An electron in an island with two mirror planes and 11 facets

In nm, the crystal is cut out by z ≥ 0, x ≤ 3, y ≤ 3, x + y + z ≤ 8 and y + 2z ≤ 9, with their images under sign changes of x and y. Bound the lowest eigenvalue λ of the continuum −∇² with hard walls, and the confinement energy 38.1λ/m meV for an effective mass of m = 0.13 electron masses.

Bounds are rounded outwards (lower ones down, upper ones up). Gaps, percentages and energies in meV come from the printed bounds.

facet | copies | corners | area | distance from (0, 0, 2) | copies×area/distance
z = 0 | 1 | (−3, −3, 0), (3, −3, 0), (3, 3, 0), (−3, 3, 0) | 36 | 2 | 18
x = 3 | 2 | (3, −3, 2), (3, −3, 0), (3, 3, 0), (3, 3, 2), (3, 1, 4), (3, 0, 9/2), (3, −1, 4) | 41/2 | 3 | 41/3
y = 3 | 2 | (−3, 3, 0), (−3, 3, 2), (−2, 3, 3), (2, 3, 3), (3, 3, 2), (3, 3, 0) | 17 | 3 | 34/3
x + y + z = 8 | 4 | (3, 3, 2), (2, 3, 3), (3, 1, 4) | √3 | 2√3 | 2
y + 2z = 9 | 2 | (−3, 1, 4), (−3, 0, 9/2), (3, 0, 9/2), (3, 1, 4), (2, 3, 3), (−2, 3, 3) | 8√5 | √5 | 16

The volume is 24 + 41 + 34 + 8 + 80/3 = 401/3, and a ball of that volume has a lower level (Faber–Krahn), so λ ≥ 0.9810. A trial state that is constant on scaled copies of the surface gives λ ≤ π²Σ(area/distance)/(3×volume) ≈ π²×61.000/(3×133.67), at most 1.502.

The section at height z has the area S = 36 for 0 ≤ z ≤ 2, 28 + 8z − 2z² for 2 ≤ z ≤ 3, 76 − 8z − 2z² for 3 ≤ z ≤ 4 and 108 − 24z for 4 ≤ z ≤ 9/2. By Faber–Krahn in the plane it costs at least V = (2.4048255…)²π/S, so the lowest level of −f″ + Vf is a lower bound. With each slab's least V, integrate −f″ + Vf = 1.02f downwards from f(9/2) = 0:

down to z | largest S | V ≥ | −f′/f
4.25 | 6.000 | 3.02 | 4.17
4 | 12.00 | 1.51 | 2.11
3.75 | 17.88 | 1.01 | 1.38
3.5 | 23.50 | 0.773 | 0.979
3.25 | 28.88 | 0.629 | 0.706
3 | 34.00 | 0.534 | 0.495
2.75 | 34.88 | 0.520 | 0.328
2.5 | 35.50 | 0.511 | 0.184
2.25 | 35.88 | 0.506 | 0.052
2 | 36.00 | 0.504 | −0.078
1.75 | 36.00 | 0.504 | −0.212
1.5 | 36.00 | 0.504 | −0.362
1.25 | 36.00 | 0.504 | −0.542
1 | 36.00 | 0.504 | −0.780
0.75 | 36.00 | 0.504 | −1.13
0.5 | 36.00 | 0.504 | −1.77
0.25 | 36.00 | 0.504 | −3.44
0 | 36.00 | 0.504 | −27

With no node, λ ≥ 1.02. Among states even under x → −x and y → −y, Liu's Crouzeix–Raviart bound (9437 faces) puts the first two levels above 1.08 and 2.4. Given the second, Lehmann–Goerisch turns each Ritz upper bound into a lower one, here with polynomials on 59 tetrahedra:

degree | functions | lower | upper | gap/upper | time
2 | 73 | 1.161 | 1.217 | 4.6% | 20 ms
3 | 251 | 1.1871 | 1.1884 | 0.11% | 40 ms
4 | 602 | 1.18767 | 1.18783 | 0.013% | 80 ms
6 | 2059 | 1.187753 | 1.187769 | 0.0013% | 0.5 s

With 1.187753 ≤ λ ≤ 1.187769, the energy is 348.102 to 348.108 meV, of which Faber–Krahn proves 83% and the slices 86%. The lowest level that is odd under x → −x lies in [2.01132, 2.01197], by the same method, so it is 241.36 to 241.56 meV higher. The lowest level that is odd under y → −y lies in [2.11841, 2.11902], by the same method, so it is 272.74 to 272.94 meV higher.